An organic radical with 10 nuclei, in a field

An electron spin 1/2 has H = 100 Sᶻ + Σ A S·I (model values, MHz) with 1 × ¹³C (I = 1/2, A = 30) and 9 × ¹⁹F (I = 1/2, A = 24). Bound the lowest energy E at M = Sᶻ + Σ Iᶻ = −7/2, 1/2 and 7/2.

Bounds are rounded outwards (lower ones down, upper ones up), and the pieces' minima and the coefficients in Hψ/ψ are rounded down. Gains and percentages come from the printed bounds.

A star of bonds has no sign problem, so by Perron–Frobenius each group's total spin K is maximal in the lowest state, K = (1/2, 9/2). Give each a piece A S·K + βSᶻ − μm, with m = Sᶻ + Kᶻ. These sum to H − μM if Σβ = 100 + μ, and then E ≥ μM + the sum of their minima. Their lower Breit–Rabi levels are −A/4 − μm − ½√(A²(K+½)² + 2Aβm + β²), or AK/2 ± β/2 − μm in the stretched states m = ±(K+½). With μ = 0, β = (57, 43) gives E ≥ −39.707 − 84.271 = −123.978 at every M.

Barta's bound is E ≥ min Hψ/ψ for any ψ > 0, with the off-diagonal elements made negative. View a group as 2K qubits with n up, and take ψ = Π zⁿ. To the diagonal energy, flip-flops add −Σ|A|z(2K − n)/2 with the electron up, and −Σ|A|n/(2z) with it down.

M = −7/2. The basis state Sᶻ = −1/2, Kᶻ = (1/2, −7/2) gives E ≤ −(100 + 30×1/2 − 24×7/2)/2 = −15.5. With μ = −12 the minima are:
  A = 30, β = 3, at m = 0: −7.5 − ½√(30² + 3²) ≥ −22.575
  A = 24, β = 85, at m = −3: −6 − 36 − ½√(120² − 12240 + 85²) ≥ −90.439
So E ≥ −22.575 − 90.439 + 42 = −71.014. With z = (0.7318, 0.5106), Hψ/ψ is at least:
  electron up, Σn = 1: −77.622 + 25.977n₁ + 18.127n₂, least at (0, 1): −59.495
  electron down, Σn = 2: 11.5 − 35.498n₁ − 35.502n₂, least at (0, 2): −59.504
So E ≥ −59.504 by Barta. Diagonalizing 4 states certifies [−58.975, −58.974], with ⟨Kᶻ⟩ ≈ (−0.28, −3.15).

M = 1/2. The basis state Sᶻ = −1/2, Kᶻ = (1/2, 1/2) gives E ≤ −(100 + 30×1/2 + 24×1/2)/2 = −63.5. With μ = −6 the minima are:
  A = 30, β = 21, at m = 0: −7.5 − ½√(30² + 21²) ≥ −25.810
  A = 24, β = 73, at m = 0: −6 − ½√(120² + 73²) ≥ −76.230
So E ≥ −25.810 − 76.230 − 3 = −105.04. With z = (2.11, 2.35), Hψ/ψ is at least:
  electron up, Σn = 5: −296.95 + 46.65n₁ + 40.2n₂, least at (0, 5): −95.95
  electron down, Σn = 6: 11.5 − 22.11n₁ − 17.107n₂, least at (1, 5): −96.145
So E ≥ −96.145 by Barta. Diagonalizing 4 states certifies [−93.979, −93.978], with ⟨Kᶻ⟩ ≈ (0.16, 0.66).

M = 7/2. The basis state Sᶻ = −1/2, Kᶻ = (1/2, 7/2) gives E ≤ −(100 + 30×1/2 + 24×7/2)/2 = −99.5. With μ = −4 the minima are:
  A = 30, β = 42, at m = 0: −7.5 − ½√(30² + 42²) ≥ −33.307
  A = 24, β = 54, at m = 3: −6 + 12 − ½√(120² + 7776 + 54²) ≥ −73.203
So E ≥ −33.307 − 73.203 − 14 = −120.51. With z = (6.493, 8.366), Hψ/ψ is at least:
  electron up, Σn = 8: −1012.423 + 112.395n₁ + 112.392n₂, least at (0, 8): −113.287
  electron down, Σn = 9: 11.5 − 17.311n₁ − 13.435n₂, least at (1, 8): −113.291
So E ≥ −113.291 by Barta. Diagonalizing 4 states certifies [−112.8981, −112.8980], with ⟨Kᶻ⟩ ≈ (0.42, 3.52).

Each bound's distance from the upper end of E's enclosure, relative to that end's gain below the basis state. The last two bounds optimize a log ψ that is quadratic in the n's:
M | gain | pieces | Barta | quadratic, lower | quadratic, upper
−7/2 | 43.474 | 28% | 1.2% | −58.975 (<0.01%) | −58.974 (<0.01%)
1/2 | 30.478 | 36% | 7.1% | −93.979 (<0.01%) | −93.978 (<0.01%)
7/2 | 13.398 | 57% | 2.9% | −112.8981 (<0.01%) | −112.8980 (<0.01%)